An electron in a hard sphere with an electric field and a magnetic field

In atomic units and without spin, H = ½(p + A)² + 6z, with A = 5(−y, x, 0), in the continuum ball r < 1, with ψ = 0 at its wall. Enclose E, the lowest level with L_z = −2. Levels are counted within that sector.

Bounds are rounded outwards (lower ones and floors down, upper ones up). Gaps come from the printed numbers.

Split off U = 6z + 12.5(x² + y²), which is at least −6 in the ball. The rest, including 5L_z, separates, and local energies bound its first levels:
level | orbital | at least | with U = −6
1 | 3d | 6.60 | 0.60
2 | 4f | 14.41 | 8.41
3 | 5g | 23.47 | 17.47
4 | 4d | 31.35 | 25.35

Try f = r²(1 − r)Y(2, −2), where Y(ℓ, m) are normalized spherical harmonics with Condon–Shortley signs.
  zY(2, −2) = r[(√7/7)Y(3, −2)], and ⟨r⟩ = 7/10.
  (x² + y²)Y(2, −2) = r²[(6/7)Y(2, −2) − (2√3/21)Y(4, −2)], and ⟨r²⟩ = 28/55.
With ⟨½p²⟩ = 18, E ≤ 18 − 10 + 60/11 ≤ 13.46, and the variance is 166.1. Temple's bound E ≥ ⟨H⟩ − variance/(ρ − ⟨H⟩) needs a floor ρ under level 2 but above ⟨H⟩, and 8.41 is too low.

To raise it, replace U by sU − 6(1 − s), so that every level rises with s. A floor ρ for one level then stays valid at larger s. There, each negative root of (H − ρ)v = μ(H − ρ)²v in a basis gives a floor ρ + 1/μ for one of the levels below (Lehmann). With 105 polynomials, and each s chosen beforehand from their Ritz values:
s | floor used | new floors, from level 1 | seconds, given the matrices
0.75 | 25.35 for level 4 | 8.34, 15.83, 24.83 | 0.005
1 | 24.83 for level 3 | 10.78, 18.25 | 0.005
With ρ = 18.25 as the floor for level 2, the single function f gives E ≥ 13.455 − 166.1/4.795 ≥ −22. Two orthogonal functions, each normalized, do better:
function | row of H | row of H² | coefficient
r²(1 − r)Y(2, −2) | 13.4545, 8.4876 | 347.092, 872.501 | 20
r²(1 − r)(r − 7/10)Y(2, −2) | 8.4876, 43.0256 | 872.501, 3658.650 | −5
That mixture has ⟨H⟩ ≈ 4759.92/425 ≈ 11.1998, ⟨H²⟩ ≈ 55802.85/425 ≈ 131.301 and variance 5.87, so 10.36 ≤ E ≤ 11.20.

Lehmann's lower bound is Temple's for the best mixture. Here it and Ritz's upper bound use polynomials in r, x, y and z that vanish at the wall, and Δ ≈ 7.47 is the distance to level 2.
degree | functions | Lehmann from 18.25 | Ritz | gap/Δ | seconds, given the matrices
3 | 1 | −22 | 14 | 4.8 | 0.004
4 | 3 | 10.39 | 11.02 | 0.084 | 0.004
5 | 6 | 10.44 | 10.85 | 0.055 | 0.004
6 | 10 | 10.770 | 10.788 | 0.0024 | 0.004
7 | 15 | 10.7804 | 10.7839 | 4.7e-4 | 0.004
9 | 28 | 10.783375 | 10.783413 | 5.1e-6 | 0.005
11 | 45 | 10.78341072 | 10.78341084 | 1.6e-8 | 0.005
The first floor, 8.41, is below E itself.

The best function has ⟨z⟩ ≈ −0.109 (f has 0) and ⟨x² + y²⟩ ≈ 0.341 (f has 0.436), and its largest weights are 0.9502 on Y(2, −2), 0.0432 on Y(3, −2), 0.0063 on Y(4, −2), 2.6e-4 on Y(5, −2) and 1.6e-5 on Y(6, −2) (uncertified).

Scaling the applied fields:
factor | steps in s | level 2's floor before | after | lower | upper
0.1 | 0 | 22.81 | 22.81 | 15.6528 | 15.6529
0.3 | 1 | 19.61 | 21.77 | 14.0039 | 14.0040
0.7 | 1 | 13.21 | 19.32 | 11.7133 | 11.7134
1 | 2 | 8.41 | 18.25 | 10.7834 | 10.7835
1.3 | 2 | 3.61 | 17.77 | 10.3956 | 10.3957